A few dressed operators in place of all of T1 and T2: 8 electrons in 6 orbitals of the singlet SN1[C]N1 with its S–N2 bond stretched to 2.65 Å

The singlet CH₂N₂S (SMILES SN1[C]N1, with its heavy atoms numbered from the left), with its S–N2 bond stretched from 1.72 to 2.65 Å. Bond lengths in Å: N2–N4 1.44. We keep 8 electrons in 6 atom-centred combinations of RHF/6-31G orbitals, and freeze the other 30. They are 1 = sp(N2→N4), 2 = sp(N4→N2), 3 = s(S), 4 = p(S), 5 = p(S→N2), 6 = p(N2→S).

H = Σ h_pq E_pq + ½ Σ (pq|rs)(E_pq E_rs − δ_qr E_ps), where E_pq = a_p†a_q + b_p†b_q, and a and b annihilate up and down electrons. Our bounds are for this finite model, defined by these rounded integrals, with h_pq = h_qp, (pq|rs) = (qp|rs) = (rs|pq) and all others zero. Repulsion integrals under 2 were replaced by their mean field. All energies are in millihartree.
h11 = −2713, h22 = −2376, h33 = −3083, h44 = −2618, h55 = −2690, h66 = −2563, h12 = −418, h13 = 4, h14 = −6, h15 = 28, h16 = −80, h23 = −1, h24 = 2, h25 = 17, h26 = −7, h34 = −8, h35 = −149, h36 = −10, h45 = −6, h46 = −1, h56 = −58
(11|11) = 859, (11|22) = 473, (11|33) = 186, (11|44) = 188, (11|55) = 229, (11|66) = 667, (22|22) = 848, (22|33) = 151, (22|44) = 152, (22|55) = 191, (22|66) = 389, (33|33) = 560, (33|44) = 462, (33|55) = 442, (33|66) = 199, (44|44) = 466, (44|55) = 401, (44|66) = 199, (55|55) = 441, (55|66) = 244, (66|66) = 679
(12|12) = 11, (16|16) = 49, (25|25) = 3, (26|26) = 3, (34|34) = 90, (35|35) = 82, (45|45) = 26, (56|56) = 5
(11|12) = 2, (11|14) = −5, (11|16) = −3, (11|25) = −6, (11|26) = 4, (11|34) = 2, (11|35) = 32, (11|36) = −9, (11|56) = −16, (22|12) = 2, (22|14) = −2, (22|15) = 5, (22|16) = −3, (22|23) = −3, (22|25) = −12, (22|26) = −3, (22|34) = 7, (22|35) = 20, (22|36) = −3, (22|45) = 3, (22|56) = −20, (33|15) = −3, (33|16) = 4, (33|26) = 2, (33|35) = −10, (33|56) = −2, (44|15) = −3, (44|16) = 4, (44|26) = 2, (44|34) = −2, (44|35) = 6, (55|15) = −3, (55|16) = 4, (55|26) = 3, (55|35) = 22, (55|36) = 2, (55|56) = 3, (66|12) = −10, (66|14) = −2, (66|25) = −3, (66|26) = 4, (66|35) = 38, (66|36) = −8, (66|56) = −11
(12|16) = 2, (12|56) = 2, (15|16) = −2, (16|25) = 3, (16|26) = −2, (16|34) = 2, (16|45) = 2, (16|56) = 2, (25|26) = −2, (34|45) = 8, (35|36) = −3, (35|56) = 6

Can we bound the energy E of the lowest singlet to within 0.15 with a few well-chosen sums of cubic operators? The variational 2-RDM (two-electron reduced density matrix) lower bound, or bootstrap, is a semidefinite program. Its unknowns are the one- and two-body moments (expectation values), and it minimizes ⟨H⟩ under conditions that the true state meets. The moments that it finds, the minimizer, need not be those of any state. They can be taken real, and averaged over spin rotations. We start with the sum rules ⟨N⟩ = 8, ⟨E_pq N⟩ = 8⟨E_pq⟩ and ⟨S²⟩ = 0, and with ⟨O†O⟩ ≥ 0 for every O that removes two electrons (the P condition), adds two (Q) or moves one (G). The three-index conditions T1 and T2 are large, so we impose them only on a few chosen operators, such as eigenvectors of their matrices at the current minimizer. Each can give a separate inequality, or a row of a small matrix, which covers their combinations too. At each step we try further conditions, shortlist them by their results, and from that list keep the cheapest that meets the target, or else the cheapest that gains at least two thirds as much as the best.

For orbital 1, say, α1 = a1†a1, β1 = b1†b1, α1′ = 1 − α1, n1 = E11, m1 = 2 − n1, q1 = n1 − 1, S1 is its spin, and s1 projects on single occupation. A configuration lists the number of electrons in each orbital. The upper bound comes from a trial state, here the lowest singlet eigenvector, at −13927.598. Its main configurations, with their weights rounded down, are 112211 48.3%, 022211 19.1%, 202211 12.5%, 112220 5.5%, 112202 5.1%, 022202 2.8%. Numbers are computed in floating point unless they are called proved. Proved bounds are rounded outwards. Unproved energies and gains can be off by 1 in their last digit, as we round them so that they add up. Working uses the printed numbers, an expectation value given without working uses the unrounded moments, and a 0 may be a small number rounded.

Step 1. P, Q and G give −13929.295, which leaves a gap of 1.697. We show a few of the moments, rounded, in units of 10⁻⁴. We mostly pick ones that differ a lot from the trial state's, or that a test below depends on.
moment | meaning | trial state | minimizer
q1q6 | excess electrons in sp(N2→N4) times excess electrons in p(N2→S) | −285 | −326
S1·S5 | spin correlation of sp(N2→N4) and p(S→N2) | −176 | −307
S1·S6 | spin correlation of sp(N2→N4) and p(N2→S) | 138 | 281
S2·S5 | spin correlation of sp(N4→N2) and p(S→N2) | 98 | 241
S2·S6 | spin correlation of sp(N4→N2) and p(N2→S) | −157 | −288
E14 | an electron from p(S) to sp(N2→N4) | 303 | 329
E61² | a pair from sp(N2→N4) to p(N2→S) | 31 | −7
Against the trial state, the minimizer changes the terms of H that move no electrons by −3.50. Among the others, it saves most on moving a pair from sp(N2→N4) to p(N2→S) (−0.18), then an electron from p(S) to sp(N2→N4) (−0.06), then two electrons from sp(N4→N2) to p(S→N2) and p(N2→S) (−0.06).

Erdahl's T1 condition is ⟨O†O + OO†⟩ ≥ 0 for any sum O of products of three annihilators. The three-body terms cancel. T2 is like T1, but for products of a creator followed by two annihilators.
We count one eigenvector for each spin multiplet, and mark the quartets with a star. T1's lowest eigenvalues are −41, −36, −33, −27, −16, −13, −7.5, −6.8. T2's lowest eigenvalues are −68, −65, −58, −56, −52, −48, −44, −40. The lowest eigenvector of T2 begins 0.34 a1†a6b1 + 0.28 a2†a5b1 − 0.27 a2†a5b2 − 0.26 a1†a6b2 + 0.20 a1†a5b2. These terms carry 37% of its weight, and on their own give ⟨O†O + OO†⟩ = 258, so the small terms are what makes it negative.

To find the numbered tests, we scan thousands of simple three-index inequalities at the minimizer, and pick a few that it breaks, favouring short ones with a large estimated gain.

(1) This tests the amplitude for moving an electron from sp(N4→N2) to p(N2→S) with the T1 operators u = a1a2b6, v = a1a6b6 and w = b1a2a6, writing (u,v) for ⟨u†v + vu†⟩.
(u,u) = ⟨α1α2β6 + α1′α2′β6′⟩ = ⟨¼ + ¼ q1q2 + ¼ q1q6 + ¼ q2q6 + ⅓ S1·S2 − ⅓ S1·S6 − ⅓ S2·S6⟩ = 2500 + ¼(−3912) + ¼(−326) + ¼(226) + ⅓(−4477) − ⅓(281) − ⅓(−288) = 7
(v,v) = ⟨α1α6β6 + α1′α6′β6′⟩ = ⟨½ − ½ s6 + ½ q1q6⟩ = 5000 − ½(8091) + ½(−326) = 791.5
(w,w) = ⟨β1α2α6 + β1′α2′α6′⟩ = ⟨¼ + ¼ q1q2 + ¼ q1q6 + ¼ q2q6 − ⅓ S1·S2 − ⅓ S1·S6 + ⅓ S2·S6⟩ = 2500 + ¼(−3912) + ¼(−326) + ¼(226) − ⅓(−4477) − ⅓(281) + ⅓(−288) ≈ 2800
(u,v) = ⟨−a6†a2 + a6†a2α1 + a6†a2β6⟩ = ⟨−⅓ E62 + ½ E62n6 + ⅙ E62q1 − ⅙ E12E61⟩ = −⅓(−64) + ½(336) + ⅙(−485) − ⅙(1007) ≈ −59
(u,w) = ⟨−a1†b6†b1a6⟩ = ⟨⅔ S1·S6⟩ = ⅔(281) ≈ 187
(v,w) = ⟨a1†b6†b1a2⟩ = ⟨⅙ E62 + ⅙ E62q1 + ⅓ E12E61⟩ = ⅙(−64) + ⅙(−485) + ⅓(1007) ≈ 244
For O = 16u + 2v − w, (O,O) = 256(7) + 4(791.5) + 2800 + 64(−59) − 32(187) − 4(244) = −2978, which is impossible. The trial state gives 1555. Mixing in 2978/4533 ≈ 66% of the trial state would repair it, so alone it can close at most that much of the gap.

T2′ extends T2 by letting each of its two squares add its own single annihilators, on any of the same orbitals, to O. Three sets in braces give the orbitals for each of O's three factors.
A condition's cost is its number of Lagrange multipliers: one for an equation or inequality, and r(r + 1)/2 for each spin block with r rows, which makes 2034 for P, Q and G. Its gain is the rise in the bound when we add it and solve again.
To search for good orbitals for a type of condition, we estimate the gains of many choices, solve with up to three of the most promising, and list the best. Other candidates may just take the orbitals of a numbered test. In all we solve with 13 conditions, and list 11.
condition | cost | gain
lowest T1 eigenvector | 1 | 0.349
lowest T2 eigenvector | 1 | 0.403
(1) alone | 1 | 0.264
6 lowest T1 eigenvectors as separate inequalities | 6 | 0.507
6 lowest T2 eigenvectors as separate inequalities | 6 | 0.512
6 lowest T1 eigenvectors as one matrix | 21 | 0.608
6 lowest T2 eigenvectors as one matrix | 21 | 0.647
T1 on {6}{2,6}{1,4,5} | 51 | 0.540
12 lowest T2 eigenvectors as one matrix | 58 | 0.756
11 lowest T1 eigenvectors as one matrix | 66 | 0.745
T2′ on the commutators [H, a_p] | 171 | 0.000
We keep the 6 lowest T2 eigenvectors as separate inequalities, and the gap falls to 1.185.

Step 2.
moment | meaning | trial state | minimizer
m4 | holes in p(S) | 14 | 36
s2 | sp(N4→N2) singly occupied | 6016 | 6031
S4·S6 | spin correlation of p(S) and p(N2→S) | −2 | −13
E61² | a pair from sp(N2→N4) to p(N2→S) | 31 | −31
E12E61 | electrons from sp(N4→N2) to sp(N2→N4) and from sp(N2→N4) to p(N2→S) | 1011 | 1043

T1's lowest eigenvalues are −20, −16, −14, −12, −11, −8.3, −3.4, −2.5. T2's lowest eigenvalues are −34, −32, −30, −26, −25, −23, −21*, −21. The lowest eigenvector of T2 begins 0.38 b5†b2b1 − 0.28 b6†b2b1 + 0.23 a5†a2b1 − 0.23 a2†a5b1 − 0.21 a5†b1a1. These terms carry 37% of its weight, and on their own give ⟨O†O + OO†⟩ = 336.

(2) This tests the amplitude for moving an electron from sp(N4→N2) to p(N2→S) with the T1 operators u = a1a2b2, v = a1a2b6 and w = b1a2a6.
(u,u) = ⟨α1α2β2 + α1′α2′β2′⟩ = ⟨½ − ½ s2 + ½ q1q2⟩ = 26
(v,v) = ⟨α1α2β6 + α1′α2′β6′⟩ = ⟨¼ + ¼ q1q2 + ¼ q1q6 + ¼ q2q6 + ⅓ S1·S2 − ⅓ S1·S6 − ⅓ S2·S6⟩ = 9
(w,w) = ⟨β1α2α6 + β1′α2′α6′⟩ = ⟨¼ + ¼ q1q2 + ¼ q1q6 + ¼ q2q6 − ⅓ S1·S2 − ⅓ S1·S6 + ⅓ S2·S6⟩ = 2883
(u,v) = ⟨−b6†b2 + b6†b2α1 + b6†b2α2⟩ = ⟨⅓ E62 − ½ E62m2 + ⅓ E62q1 + ⅙ E12E61⟩ = −1
(u,w) = ⟨−a6†b1†b2a1⟩ = ⟨−⅙ E62 − ⅙ E62q1 − ⅓ E12E61⟩ = −255
(v,w) = ⟨−a1†b6†b1a6⟩ = ⟨⅔ S1·S6⟩ = 96
For O = 9u − 8v + w, (O,O) = 81(26) + 64(9) + 2883 − 144(−1) + 18(−255) − 16(96) = −417, which is impossible. The trial state gives 1016. So alone it can close at most 417/1433 ≈ 29% of the gap.

condition | cost | gain
lowest T1 eigenvector | 1 | 0.129
lowest T2 eigenvector | 1 | 0.157
(2) alone | 1 | 0.013
6 lowest T1 eigenvectors as separate inequalities | 6 | 0.283
6 lowest T2 eigenvectors as separate inequalities | 6 | 0.389
6 lowest T1 eigenvectors as one matrix | 21 | 0.384
6 lowest T2 eigenvectors as one matrix | 21 | 0.421
10 lowest T1 eigenvectors as one matrix | 55 | 0.434
6 lowest T2 eigenvectors in one matrix with those kept | 78 | 0.488
We keep the 6 lowest T2 eigenvectors as separate inequalities, and the gap falls to 0.796.

Step 3.
moment | meaning | trial state | minimizer
m4 | holes in p(S) | 14 | 26
S1·S5 | spin correlation of sp(N2→N4) and p(S→N2) | −176 | −169
S4·S6 | spin correlation of p(S) and p(N2→S) | −2 | −9
E61² | a pair from sp(N2→N4) to p(N2→S) | 31 | 16
E12E65 | electrons from sp(N4→N2) to sp(N2→N4) and from p(S→N2) to p(N2→S) | 6799 | 6693

T1's lowest eigenvalues are −13, −8.4, −6.8, −5.6, −2.2, −1.4, −1.1, −0.3. T2's lowest eigenvalues are −19, −18, −17, −15, −12, −12, −12*, −9.9. The lowest eigenvector of T2 begins 0.46 a5†b6a6 + 0.25 a1†b6a6 − 0.22 b6†b6b5 − 0.22 a5†b6a2 + 0.22 a1†a6b2. These terms carry 42% of its weight, and on their own give ⟨O†O + OO†⟩ = 673.

condition | cost | gain
lowest T1 eigenvector | 1 | 0.073
lowest T2 eigenvector | 1 | 0.132
6 lowest T1 eigenvectors as separate inequalities | 6 | 0.087
6 lowest T2 eigenvectors as separate inequalities | 6 | 0.147
6 lowest T1 eigenvectors as one matrix | 21 | 0.129
6 lowest T2 eigenvectors as one matrix | 21 | 0.173
8 lowest T1 eigenvectors as one matrix | 36 | 0.170
6 lowest T2 eigenvectors in one matrix with those kept | 171 | 0.367
We keep the 6 lowest T2 eigenvectors in one matrix with those kept, and the gap falls to 0.429.

Step 4.
moment | meaning | trial state | minimizer
m4 | holes in p(S) | 14 | 28
q5 | excess electrons in p(S→N2) | 87 | 119
q6 | excess electrons in p(N2→S) | −51 | −78
E14 | an electron from p(S) to sp(N2→N4) | 303 | 328
E65 | an electron from p(S→N2) to p(N2→S) | 7610 | 7619
Against the trial state, the minimizer changes the terms of H that move no electrons by −0.70. Among the others, it saves most on moving an electron from p(S→N2) to p(N2→S) (−0.10), then an electron from p(S) to sp(N2→N4) (−0.06), then an electron from sp(N2→N4) to p(S→N2) (−0.05).

T1's lowest eigenvalues are −6.2, −3.8, −3.4, −2.6, −1.4, −0.6, −0.2. T2's lowest eigenvalues are −8.8, −8.6, −7.0, −6.7*, −6.3, −5.9, −5.5, −5.2*. The lowest eigenvector of T2 begins 0.27 a5†b2a2 − 0.27 a2†a6b1 + 0.24 b5†b2b1 − 0.24 a1†a6b2 − 0.23 a5†b1a1. These terms carry 31% of its weight, and on their own give ⟨O†O + OO†⟩ = 28.

Eigenvectors halfway to the trial state are taken at the mean of its moments and the minimizer's.
We solve with 10 conditions, and list 9.
condition | cost | gain
6 lowest T1 eigenvectors as separate inequalities | 6 | 0.039
6 lowest T2 eigenvectors as separate inequalities | 6 | 0.064
12 lowest T2 eigenvectors as separate inequalities | 12 | 0.072
5 lowest T1 eigenvectors halfway to the trial state as one matrix | 15 | 0.135
6 lowest T2 eigenvectors as one matrix | 16 | 0.090
6 lowest T1 eigenvectors as one matrix | 21 | 0.123
7 lowest T1 eigenvectors as one matrix | 28 | 0.129
T1 on {1,2}{1,2,5}{1,2,6} | 115 | 0.094
6 lowest T2 eigenvectors in one matrix with those kept | 277 | 0.138
We keep the 5 lowest T1 eigenvectors halfway to the trial state as one matrix, and the gap falls to 0.294.

Step 5.
moment | meaning | trial state | minimizer
S1·S5 | spin correlation of sp(N2→N4) and p(S→N2) | −176 | −147
S2·S5 | spin correlation of sp(N4→N2) and p(S→N2) | 98 | 74
S2·S6 | spin correlation of sp(N4→N2) and p(N2→S) | −157 | −130
E14 | an electron from p(S) to sp(N2→N4) | 303 | 329
E51 | an electron from sp(N2→N4) to p(S→N2) | −29 | −71

T1's lowest eigenvalues are −4.3, −3.7, −2.4, −1.9, −1.5, −1.0, −0.3. T2's lowest eigenvalues are −7.7, −6.4, −5.8, −5.3, −5.2*, −4.5, −4.5, −3.7. The lowest eigenvector of T2 begins 0.40 a5†b6a6 − 0.34 a1†b2a2 + 0.22 a6†b6a1 + 0.22 b6†b6b1 + 0.18 a5†b6a2. These terms carry 40% of its weight, and on their own give ⟨O†O + OO†⟩ = 1082.

condition | cost | gain
lowest T1 eigenvector | 1 | 0.011
6 lowest T1 eigenvectors as separate inequalities | 6 | 0.024
6 lowest T2 eigenvectors as separate inequalities | 6 | 0.039
12 lowest T2 eigenvectors as separate inequalities | 12 | 0.045
6 lowest T2 eigenvectors as one matrix | 16 | 0.044
6 lowest T1 eigenvectors as one matrix | 21 | 0.039
6 lowest T1 eigenvectors in one matrix with those kept | 66 | 0.055
6 lowest T2 eigenvectors in one matrix with those kept | 277 | 0.082
We keep the 6 lowest T1 eigenvectors in one matrix with those kept, and the gap falls to 0.239.

Step 6. The unit is now 10⁻⁵.
moment | meaning | trial state | minimizer
q5 | excess electrons in p(S→N2) | 870 | 1028
q6 | excess electrons in p(N2→S) | −515 | −688
S2·S4 | spin correlation of sp(N4→N2) and p(S) | −34 | −58
E62 | an electron from sp(N4→N2) to p(N2→S) | −653 | −907
E65 | an electron from p(S→N2) to p(N2→S) | 76103 | 76176

T1's lowest eigenvalues are −14, −11, −11, −6.4, −5.5, −2.6, −2.0. T2's lowest eigenvalues are −45, −41, −31, −28, −25, −23, −21*, −20. The lowest eigenvector of T2 begins 0.51 a5†b6a6 − 0.26 a1†b2a2 + 0.25 b6†b6b5 − 0.22 b2†b2b1 + 0.19 b6†b6b1. These terms carry 47% of its weight, and on their own give ⟨O†O + OO†⟩ = 17646.

condition | cost | gain
lowest T1 eigenvector | 1 | 0.002
6 lowest T1 eigenvectors as separate inequalities | 6 | 0.013
6 lowest T2 eigenvectors as separate inequalities | 6 | 0.031
6 lowest T2 eigenvectors halfway to the trial state as one matrix | 16 | 0.047
6 lowest T1 eigenvectors as one matrix | 21 | 0.015
6 lowest T2 eigenvectors as one matrix | 21 | 0.038
6 lowest T1 eigenvectors in one matrix with those kept | 153 | 0.031
6 lowest T2 eigenvectors in one matrix with those kept | 300 | 0.061
We keep the 6 lowest T2 eigenvectors halfway to the trial state as one matrix, and the gap falls to 0.192.

We stop here, at our limit of six steps.

These six additions cost 280, and fall short of the target. Leaving out each addition in turn would lose 0.000, 0.000, 0.236, 0.000, 0.055 and 0.047. For comparison, P, Q and G would leave 0.312 with all of T1 at a cost of 2695, or 0.016 with all of T2′ at a cost of 30201.

For the conditions that we kept, the Lagrange multipliers write H as a constant plus terms with nonnegative expectation values (a sum-of-squares certificate, too long to print). Rounding them and the trial state, checking in exact arithmetic and rounding the result outwards proves −13927.791 ≤ E ≤ −13927.598.
Evaluating the certificate in the trial state shows where the remaining gap is, rounded so as to add up: 0.004 in P, 0.025 in Q, 0.090 in G, 0.050 in step 3's addition, 0.014 in step 5's addition and 0.009 in step 6's addition. The other conditions have under 0.001 each.